Li₂He⁷⁺ as an equilateral triangle: a lower bound from the local energy, built term by term

An electron moves around these fixed nuclei, with positions (x, y, z) in bohr:
  1: charge 2 at (0.91, 0, 0)
  2: charge 3 at (−0.13, 0.6, 0)
  3: charge 3 at (−0.13, −0.6, 0)
E is the ground-state energy. In atomic units, without the constant repulsion between the nuclei, H = −∇²/2 + V, where V is the sum over the nuclei of −(charge)/(distance from the nucleus). Write Δ for ∇².
A variational calculation with many Gaussians gives E ≈ −9.368 (computed). The task is to prove a lower bound without a basis set.

Terms that are alike share a coefficient, and are written as sums:
  Σ is over all the nuclei
  Σ_A is over nucleus 1
  Σ_B is over nuclei 2 and 3
  Σ_K is over the pairs (1, 2) and (1, 3), 1.2 apart
  Σ_L is over the pair (2, 3), 1.2 apart
  Σ_T is over the triple (1, 2, 3)
Inside a sum, a, b and d are the electron's distances from the first, second and third nucleus. So |∇a| = 1 and Δa = 2/a, and c = ∇a·∇b is the cosine of the angle between the directions to the two nuclei. Also r² = x² + y² + z².

The local energy of φ = exp(−S) is
  W = Hφ/φ = V + ΔS/2 − |∇S|²/2.
For any state ψ, integration by parts gives ⟨ψ|H − W|ψ⟩ = ∫|∇ψ − ψ∇φ/φ|²/2 ≥ 0, so E ≥ inf W (Barta's inequality). Here S must be finite inside the region. It may have cusps, but no kink across a surface, which would add a delta function to W. W is concave in the coefficients of S, so optimizing them is a convex problem with one constraint for each configuration, and only a few constraints are active. Adding a multiple of f to S changes W at the rate Δf/2 − ∇S·∇f. It can raise the best bound by at most its coefficient times the sum of these rates, weighted by the active constraints' Lagrange multipliers. Limits are for ε → 0⁺. Where W diverges, the constraint is that its leading coefficient is not negative, and the rates are those of that coefficient. The rates use the printed coefficients. Multipliers and optimized values are only computed. The multipliers add up to 1, apart from those where W diverges, and negligible ones are left out. “Proved” means that W ≥ the bound was verified for all configurations by interval arithmetic on boxes, with 1/r as a coordinate far away, and with each pole bounded through its coefficient. Proved bounds are rounded down, and the gaps and their percentages come from the bounds and E as printed.

Start with S = α Σ_A(a) + β Σ_B(a), a product of orbitals on all the nuclei. W's poles at the nuclei must not be negative, so α ≥ 2 and β ≥ 3. But far away all the ∇a are parallel, so |∇S|² tends to at least 64, and the best bound is only −32. S needs each cusp only near its own nucleus.

Each new term comes from a scan of simple ones, with additive constants sized from the variational calculation. Every candidate in turn is added, with all the coefficients roughly optimized, and one is picked by how close its bound comes to the computed E, with a penalty for a long formula. The other candidates shown are sampled afterwards, favouring those that gain, but leaving out any that beat it or nearly tie. Pairs of the candidates shown are tried too, though some may be skipped. A pair is kept only if it looks clearly better than those tried that include the term picked and have no tiny coefficient. The search also tries dropping a term that it added earlier. These tries are reported only when they are adopted.

Round 1. About 180 candidates are tried for a term γf, including these:
  f = Σ_K(ln(a² + b²)), Δf = Σ_K(12/(a² + b²) − 4a²/(a² + b²)² − 4b²/(a² + b²)² − 8abc/(a² + b²)²).
  f = Σ_T(abd/(a + b + d)³).
  f = Σ_L((a − b)²/(a + b)²), Δf = Σ_L(4(a − b)/(a(a + b)²) − 4(a − b)/(b(a + b)²) + 4(1 − c)/(a + b)² − 4(a − b)²/(a(a + b)³) − 4(a − b)²/(b(a + b)³) + 12(1 + c)(a − b)²/(a + b)⁴).
  f = ln(0.5 Σ_A(exp(−2.5a)) + Σ_B(exp(−2.5a))).
With all the coefficients optimized again:
  f | best γ | bound
  Σ_K(ln(a² + b²)) | no gain (meaning under about 1% of what is left to gain)
  Σ_T(abd/(a + b + d)³) | 34 | −13.2
  Σ_L((a − b)²/(a + b)²) | −1.7 | −19.1
  ln(0.5 Σ_A(exp(−2.5a)) + Σ_B(exp(−2.5a))) | −1.2 | −9.9
Keep ln(0.5 Σ_A(exp(−2.5a)) + Σ_B(exp(−2.5a))), so that S = α Σ_A(a) + β Σ_B(a) + γ ln(0.5 Σ_A(exp(−2.5a)) + Σ_B(exp(−2.5a))).
With γ = −1.17, β = 0.33 and α = 0.2, E ≥ −9.89 is proved, which leaves a gap of 0.52 to the computed E.
At the optimum, the active constraints are:
  (1) (0.19, 0, 0.38), 0.78 from nuclei 2 and 3: multiplier 0.73
  (2) (−0.2, 0.76, 0), 0.17 from nucleus 2: multiplier 0.27

Round 2. About 180 candidates are tried for a term δf, including these:
  f = Σ_L(1/(0.2 + ab)), Δf = Σ_L(−2a/(b(0.2 + ab)²) − 2b/(a(0.2 + ab)²) − 2c/(0.2 + ab)² + 2a²/(0.2 + ab)³ + 2b²/(0.2 + ab)³ + 4abc/(0.2 + ab)³).
  f = y²/√(0.05 + r²), Δf = −7y²/((0.05 + r²)√(0.05 + r²)) + 3r²y²/((0.05 + r²)²√(0.05 + r²)) + 2/√(0.05 + r²).
  f = ln(0.7 Σ_A(exp(−4a)) + Σ_B(exp(−4a))).
  f = y²/(0.2 + r²), Δf = 2/(0.2 + r²) − 14y²/(0.2 + r²)² + 8r²y²/(0.2 + r²)³.
  f = Σ_L((a − b)²), Δf = Σ_L(12 − 4a/b − 4b/a − 4c).
  f = Σ_B(ln(2 + a)), Δf = Σ_B(2/(a(2 + a)) − 1/(2 + a)²).
  f = Σ_K(1/(a² + b²)), Δf = Σ_K(−12/(a² + b²)² + 8a²/(a² + b²)³ + 8b²/(a² + b²)³ + 16abc/(a² + b²)³).
With all the coefficients optimized again:
  f | rates at (1), (2) | weighted sum | best δ | bound
  Σ_L(1/(0.2 + ab)) | 1.8, 11 | 4.3 | 0.0019 | −9.87
  y²/√(0.05 + r²) | 2.1, −4.3 | 0.37 | 0.079 | −9.86
  ln(0.7 Σ_A(exp(−4a)) + Σ_B(exp(−4a))) | 4.7, −7.8 | 1.3 | 0.23 | −9.65
  y²/(0.2 + r²) | 2.6, −3.6 | 0.93 | 0.10 | −9.79
  Σ_L((a − b)²) | 2.4, −11 | −1.2 | −0.16 | −9.69
  Σ_B(ln(2 + a)) | −0.023, −0.042 | −0.028 | −0.83 | −9.86
  Σ_K(1/(a² + b²)) | −0.29, 3.9 | 0.84 | 0.0096 | −9.87
Keep ln(0.7 Σ_A(exp(−4a)) + Σ_B(exp(−4a))), so that S = α Σ_A(a) + β Σ_B(a) + γ ln(0.5 Σ_A(exp(−2.5a)) + Σ_B(exp(−2.5a))) + δ ln(0.7 Σ_A(exp(−4a)) + Σ_B(exp(−4a))).
With δ = 0.24, γ = −1.61, β = 0.25 and α = 0.12, E ≥ −9.66 is proved, which leaves a gap of 0.29.
At the optimum, the active constraints are:
  (1) (0.03, 0.35, 0.38), 0.48 from nucleus 2: multiplier 0.77
  (2) (−0.18, 0.76, 0), 0.17 from nucleus 2: multiplier 0.23

Round 3. About 170 candidates are tried for a term ηf, including these:
  f = ln(Σ(a)), for which, with m for the sum, ∇m = Σ((1)∇a), Δm = Σ(2/a) and Δf = Δm/m − |∇m|²/m².
  f = Σ_K(1/(a² + b²)).
  f = ln(0.05 + r²), Δf = 6/(0.05 + r²) − 4r²/(0.05 + r²)².
  f = ln(Σ(1/(2 + a)²)), for which, with m for the sum, ∇m = Σ((−2/(2 + a)³)∇a), Δm = Σ(6/(2 + a)⁴ − 4/(a(2 + a)³)) and Δf = Δm/m − |∇m|²/m².
  f = Σ_L(1/(0.2 + ab)).
  f = x/√(0.2 + r²), Δf = 3r²x/((0.2 + r²)²√(0.2 + r²)) − 5x/((0.2 + r²)√(0.2 + r²)).
  f = Σ_L(ab/(2 + a + b)), Δf = Σ_L(2a/(b(2 + a + b)) + 2b/(a(2 + a + b)) + 2c/(2 + a + b) − 2a(2 + c)/(2 + a + b)² − 2b(2 + c)/(2 + a + b)² + 4ab(1 + c)/(2 + a + b)³).
With all the coefficients optimized again:
  f | rates at (1), (2) | weighted sum | best η | bound
  ln(Σ(a)) | 0.092, −1.4 | −0.25 | −0.23 | −9.601
  Σ_K(1/(a² + b²)) | 0.44, 3.7 | 1.2 | 0.016 | −9.632
  ln(0.05 + r²) | −1.0, −6.8 | −2.3 | −0.0068 | −9.633
  ln(Σ(1/(2 + a)²)) | 0.17, −0.31 | 0.060 | 0.51 | −9.626
  Σ_L(1/(0.2 + ab)) | 3.6, 9.4 | 4.9 | 0.0021 | −9.637
  x/√(0.2 + r²) | −0.88, 0.86 | −0.48 | −0.074 | −9.617
  Σ_L(ab/(2 + a + b)) | −0.12, 0.83 | 0.099 | 1.5 | −9.557
Keep Σ_L(ab/(2 + a + b)), so that S = α Σ_A(a) + β Σ_B(a) + γ ln(0.5 Σ_A(exp(−2.5a)) + Σ_B(exp(−2.5a))) + δ ln(0.7 Σ_A(exp(−4a)) + Σ_B(exp(−4a))) + η Σ_L(ab/(2 + a + b)).
With η = 1.5, δ = 0.2, γ = −1.33, β = 0.24 and α = 0.144, E ≥ −9.562 is proved, which leaves a gap of 0.19.
At the optimum, the active constraints are:
  (1) (0.03, 0.29, 0.14), 0.38 from nucleus 2: multiplier 0.54
  (2) (−0.19, 0.89, 0), 0.30 from nucleus 2: multiplier 0.46

Round 4. About 170 candidates are tried for a term ζf, including these:
  f = Σ_K(ln(0.2 + ab)), Δf = Σ_K(2a/(b(0.2 + ab)) + 2b/(a(0.2 + ab)) + 2c/(0.2 + ab) − a²/(0.2 + ab)² − b²/(0.2 + ab)² − 2abc/(0.2 + ab)²).
  f = Σ_L(1/(a + b)), Δf = Σ_L(−2/(a(a + b)²) − 2/(b(a + b)²) + 4(1 + c)/(a + b)³).
  f = Σ_T(abd/(a + b + d)³).
  f = ln(Σ(1/(1 + a²))), for which, with m for the sum, ∇m = Σ((−2a/(1 + a²)²)∇a), Δm = Σ(8a²/(1 + a²)³ − 6/(1 + a²)²) and Δf = Δm/m − |∇m|²/m².
  f = Σ_K(ln(0.5 + ab)), Δf = Σ_K(2a/(b(0.5 + ab)) + 2b/(a(0.5 + ab)) + 2c/(0.5 + ab) − a²/(0.5 + ab)² − b²/(0.5 + ab)² − 2abc/(0.5 + ab)²).
  f = √(0.5 + r²), Δf = 3/√(0.5 + r²) − r²/((0.5 + r²)√(0.5 + r²)).
  f = 1/(0.5 + r²), Δf = 8r²/(0.5 + r²)³ − 6/(0.5 + r²)².
With all the coefficients optimized again:
  f | rates at (1), (2) | weighted sum | best ζ | bound
  Σ_K(ln(0.2 + ab)) | 3.7, −7.7 | −1.5 | −0.025 | −9.527
  Σ_L(1/(a + b)) | −1.41, 1.73 | 0.034 | no gain
  Σ_T(abd/(a + b + d)³) | −0.074, −0.048 | −0.062 | −1.4 | −9.485
  ln(Σ(1/(1 + a²))) | −1.3, 0.73 | −0.37 | −0.22 | −9.497
  Σ_K(ln(0.5 + ab)) | 3.1, −5.1 | −0.67 | −0.060 | −9.530
  √(0.5 + r²) | 1.94, −1.90 | 0.17 | 0.47 | −9.502
  1/(0.5 + r²) | −6.8, 3.5 | −2.1 | −0.014 | −9.532
Keep Σ_T(abd/(a + b + d)³), so that S = α Σ_A(a) + β Σ_B(a) + γ ln(0.5 Σ_A(exp(−2.5a)) + Σ_B(exp(−2.5a))) + δ ln(0.7 Σ_A(exp(−4a)) + Σ_B(exp(−4a))) + η Σ_L(ab/(2 + a + b)) + ζ Σ_T(abd/(a + b + d)³).
With ζ = −1.4, η = 1.6, δ = 0.13, γ = −1.212, β = 0.24 and α = 0.15, E ≥ −9.491 is proved, which leaves a gap of 0.12.

So far, S = 0.15 Σ_A(a) + 0.24 Σ_B(a) − 1.212 ln(0.5 Σ_A(exp(−2.5a)) + Σ_B(exp(−2.5a))) + 0.13 ln(0.7 Σ_A(exp(−4a)) + Σ_B(exp(−4a))) + 1.6 Σ_L(ab/(2 + a + b)) − 1.4 Σ_T(abd/(a + b + d)³)
gives E ≥ −9.491. The gap is 1.3% of the binding energy, −E.

The search went further. Those steps are left out, as each gained little or was not proved, but they did lead to a better bound. The best one proved is E ≥ −9.478, which leaves a gap of 0.11, and comes from
  S = 0.158 Σ_A(a) + 0.23 Σ_B(a) − 1.266 ln(0.5 Σ_A(exp(−2.5a)) + Σ_B(exp(−2.5a))) + 0.15 ln(0.7 Σ_A(exp(−4a)) + Σ_B(exp(−4a))) + 1.5 Σ_L(ab/(2 + a + b)) − 1.4 Σ_T(abd/(a + b + d)³) − 0.002(x³ − 3xy²)/(0.2 + r²)².